A lower bound on the ²D° energy of V¹⁸⁺ from three moments of the distance between electrons

In V¹⁸⁺, N = 5 electrons move around a fixed nucleus of charge Z = 23. In atomic units their nonrelativistic Hamiltonian is H = Σ h_i + Σ 1/r_ij, with h = −½∇² − Z/r and the second sum over the 10 pairs. We bound E, the lowest energy with total spin S = 1/2, orbital angular momentum L = 2 and odd parity, in the continuum and not just in a basis set. H conserves those and the z components of S and L, so we fix them all. States and levels of H always mean those of this sector. Working is shown rounded, but the final bounds have been verified in interval arithmetic from the exact integrals. Bounds on E are rounded outwards, and the windows between them come from the printed numbers. Some other working uses unrounded values, so its last digits may not match, and a number printed as zero may only be small.

Shells and pairs
The levels of h are −Z²/2n², which is −264.5 for the K shell (1s) and −66.125 for the L shell (2s and 2p). Call everything orthogonal to them external, or X. There h ≥ −Z²/18 = −29.4. The lowest occupation of the shells is K²L³, with a one-electron energy of −(11/8)Z² = −727.375. Its only ²D° term comes from the configuration 1s² 2p³.

The mean of any function of r₁₂ in a pair state is a combination of the direct and exchange radial integrals F^k and G^k of its k-th Legendre component. For Z = 1 these are:
integral | r₁₂ | 1/r₁₂ | 1/r₁₂²
F⁰(1s,1s) | 35/16 | 5/8 | 2/3
F⁰(1s,2s) | 1007/162 | 17/81 | 0.09007
G⁰(1s,2s) | −896/19683 | 16/729 | 512/10935
F⁰(1s,2p) | 2549/486 | 59/243 | 0.08833
G¹(1s,2p) | −896/2187 | 112/2187 | 256/3645
F⁰(2s,2s) | 2167/256 | 77/512 | 4/105
F⁰(2s,2p) | 2001/256 | 83/512 | 17/420
G¹(2s,2p) | −837/256 | 45/512 | 3/56
F⁰(2p,2p) | 1815/256 | 93/512 | 11/210
F²(2p,2p) | −165/256 | 45/512 | 2/21

They scale as 1/Z, Z and Z². Here are the pair states at Z = 23, with the mean number of pairs that the ²D° term has in each.
pair | number | integrals | ⟨r₁₂⟩ | ⟨1/r₁₂⟩ | ⟨1/r₁₂²⟩
1s² ¹S | 1 | F⁰ | 0.09511 | 14.38 | 352.7
1s2s ¹S | 0 | F⁰ + G⁰ | 0.2683 | 5.332 | 72.41
1s2s ³S | 0 | F⁰ − G⁰ | 0.2722 | 4.322 | 22.88
1s2p ¹P° | 3/2 | F⁰ + (1/3)G¹ | 0.2221 | 5.977 | 59.11
1s2p ³P° | 9/2 | F⁰ − (1/3)G¹ | 0.2340 | 5.192 | 34.34
2s² ¹S | 0 | F⁰ | 0.3680 | 3.459 | 20.15
2s2p ¹P° | 0 | F⁰ + (1/3)G¹ | 0.2925 | 4.402 | 30.86
2s2p ³P° | 0 | F⁰ − (1/3)G¹ | 0.3872 | 3.055 | 11.97
2p² ¹S | 0 | F⁰ + (2/5)F² | 0.2970 | 4.986 | 47.86
2p² ³P | 3/2 | F⁰ − (1/5)F² | 0.3139 | 3.773 | 17.63
2p² ¹D | 3/2 | F⁰ + (1/25)F² | 0.3071 | 4.259 | 29.72
The pairs 2s² ¹S and 2p² ¹S have the same symmetry. The element between them, −G¹(2s,2p)/√3, is 0.08207 for r₁₂ and −1.167 for 1/r₁₂.

The upper bound
Summed over the pairs, the repulsion is 14.38 + (3/2)·5.977 + (9/2)·5.192 + (3/2)·3.773 + (3/2)·4.259 = 58.8, so the hydrogenic state has the energy −668.6. With Z − q in place of Z in its orbitals, it has −(11/8)(Z² − q²) + 2.554(Z − q). That is least at q = 0.929, and gives E ≤ −669.8. Hydrogenic orbitals with the separate charges 22.6 for 1s and 20.6 for 2p give E ≤ −670.8.

A first lower bound
Bazley's inequality says that 1/r₁₂ ≥ Π(Π r₁₂ Π)⁻¹Π for any projector Π on pair states. For each pair we may choose Π according to where the other electrons are, since that commutes with everything that acts on the pair. Take Π to project on the KK, KL or LL pair states, whichever makes the number of K electrons 2. The resulting Hamiltonian conserves the occupation of the shells. With two K electrons, each pair within the K and L shells keeps a repulsion of 1/⟨r₁₂⟩. The exception is 2s² ¹S with 2p² ¹S, whose 2 × 2 matrix has to be inverted. That gives them 2.896 and 3.588, with −0.8000 between them. All other pairs keep nothing.

In K²L³ the repulsion kept is 10.51 + (3/2)·4.502 + (9/2)·4.274 + (3/2)·3.186 + (3/2)·3.256 = 46.2, which gives an energy of −681.2. In K²L²X, the K and L electrons must have spin 0 or 1. Of such terms, 1s² 2s² with 1s² 2p² ¹S keeps the least repulsion, 10.51 + 3.727 + 3·3.673 + 2.896 = 28.2 in 1s² 2s², likewise 31.4 in 1s² 2p², and −0.8 between them. The lower eigenvalue of that matrix is 28.0. In the same way, each other occupation that occurs in the sector has a floor under its energy.
occupation | one-electron energy ≥ | lowest term | repulsion kept | floor
K²L²X | −690.6 | 1s² 2s² with 1s² 2p² ¹S | 28.0 | −662.7
K²LX² | −653.9 | 1s² 2s ²S | 17.9 | −636.0
KL⁴ | −529.0 | – | 0 | −529.0
KL³X | −492.3 | – | 0 | −492.3
KL²X² | −455.5 | – | 0 | −455.5
L⁵ | −330.6 | – | 0 | −330.6
L⁴X | −293.9 | – | 0 | −293.9
L³X² | −257.2 | – | 0 | −257.2
Of the remaining occupations that symmetry doesn't rule out, K²X³ has the lowest floor, −606.7.
Every floor is higher, so E ≥ −681.3.

Spending the spare energy
The other occupations have energy to spare, and we can trade it for more repulsion in the lowest one. Write V = 1/r₁₂, W = Π(Π r₁₂ Π)⁻¹Π and Q = 1 − Π. Bazley's inequality loses Δ = ΠVΠ − W. For any operator Y, expanding (1 − r₁₂Y)†V(1 − r₁₂Y) ≥ 0 gives V ≥ Y + Y† − Y†r₁₂Y. With Y = (1 − τ)W + τVΠ, that is V ≥ ΠVΠ − (1 − τ)²Δ + τ(QVΠ + ΠVQ). The last term takes the pair out of Π, and we remove it by completing a square with any κ > 0:
V ≥ ΠVΠ − (1 − τ)²Δ − τ²σ²/κ − κQ, where σ² = ΠV²Π − (ΠVΠ)².
The best τ is Δκ/(Δκ + σ²), which recovers τΔ. In return, a pair that is outside Π now attracts with strength κ. We use this only where the other electrons' shells are those of K²L³ less a pair in Π, with its own κ and τ for KK, KL and LL pairs, and keep Bazley's inequality elsewhere.

For example, 1s2p ³P° has Δ = 5.192 − 1/0.2340 = 0.918 and σ² = 34.34 − 5.192² = 7.39. For small κ a class of pairs recovers about κΔ²/σ². Summed over the pairs:
pairs | Δ | σ² | Δ²/σ²
KK | 3.86 | 146 | 0.10
KL | 6.34 | 68.3 | 0.59
LL | 2.38 | 22.5 | 0.25

Each other occupation pays for every pair whose removal leaves the same shells as removing a pair from K²L³. Its spare energy, the height of its floor above −681.2, has to cover both that payment and the gain in the bound.
occupation | spare energy | payment
K²L²X | 18.5 | 2κ_KL + 2κ_LL
K²LX² | 45.2 | κ_LL
KL⁴ | 152.2 | 4κ_KK + 6κ_KL
KL³X | 188.9 | κ_KK + 3κ_KL
KL²X² | 225.7 | κ_KL
L⁵ | 350.6 | 10κ_KK
L⁴X | 387.3 | 4κ_KK
L³X² | 424.1 | κ_KK

The occupation with the least to spare for each payment is K²L²X. A unit of its spare energy buys at first 0.59/2 = 0.29 from KL pairs or 0.25/2 = 0.13 from LL pairs. It pays nothing for KK pairs, so only the other occupations limit κ_KK. We optimize the prices in several forms, to two digits, and note which occupation has the least left over.
form | κ_KK | κ_KL | κ_LL | least left over | gain
all equal | 3.9 | 3.9 | 3.9 | K²L²X | 2.7
only KK pairs | 34 | 0 | 0 | L⁵ | 1.8
only KK and KL pairs | 26 | 7.2 | 0 | K²L²X | 4.1
only KK and LL pairs | 34 | 0 | 7.8 | K²L²X | 2.9
all free | 28 | 5.9 | 1.2 | K²L²X | 4.2

The proof
KK pairs: σ²/κ is 146/28 = 5.22, so take τ = 0.43 ≈ 3.86/(3.86 + 5.22). The loss is 0.57²·3.86 + 0.43²·5.22 = 2.22.
KL pairs: σ²/κ is 68.3/5.9 = 11.6, so take τ = 0.35 ≈ 6.34/(6.34 + 11.6). The loss is 0.65²·6.34 + 0.35²·11.6 = 4.10.
LL pairs: σ²/κ is 22.5/1.2 = 18.7, so take τ = 0.11 ≈ 2.38/(2.38 + 18.7). The loss is 0.89²·2.38 + 0.11²·18.7 = 2.12.
So K²L³ keeps a repulsion of 58.8 − 8.5 = 50.3, for an energy of −677.1. After paying, the lowest other floors are −662.7 − 2·5.9 − 2·1.2 = −676.9 for K²L²X, −529.0 − 4·28 − 6·5.9 = −676.4 for KL⁴ and −636.0 − 1.2 = −637.2 for K²LX².

Result
−677.1 ≤ E ≤ −670.8. The window of 6.3 is 11% of the hydrogenic state's repulsion, where Bazley's inequality alone left 10.5.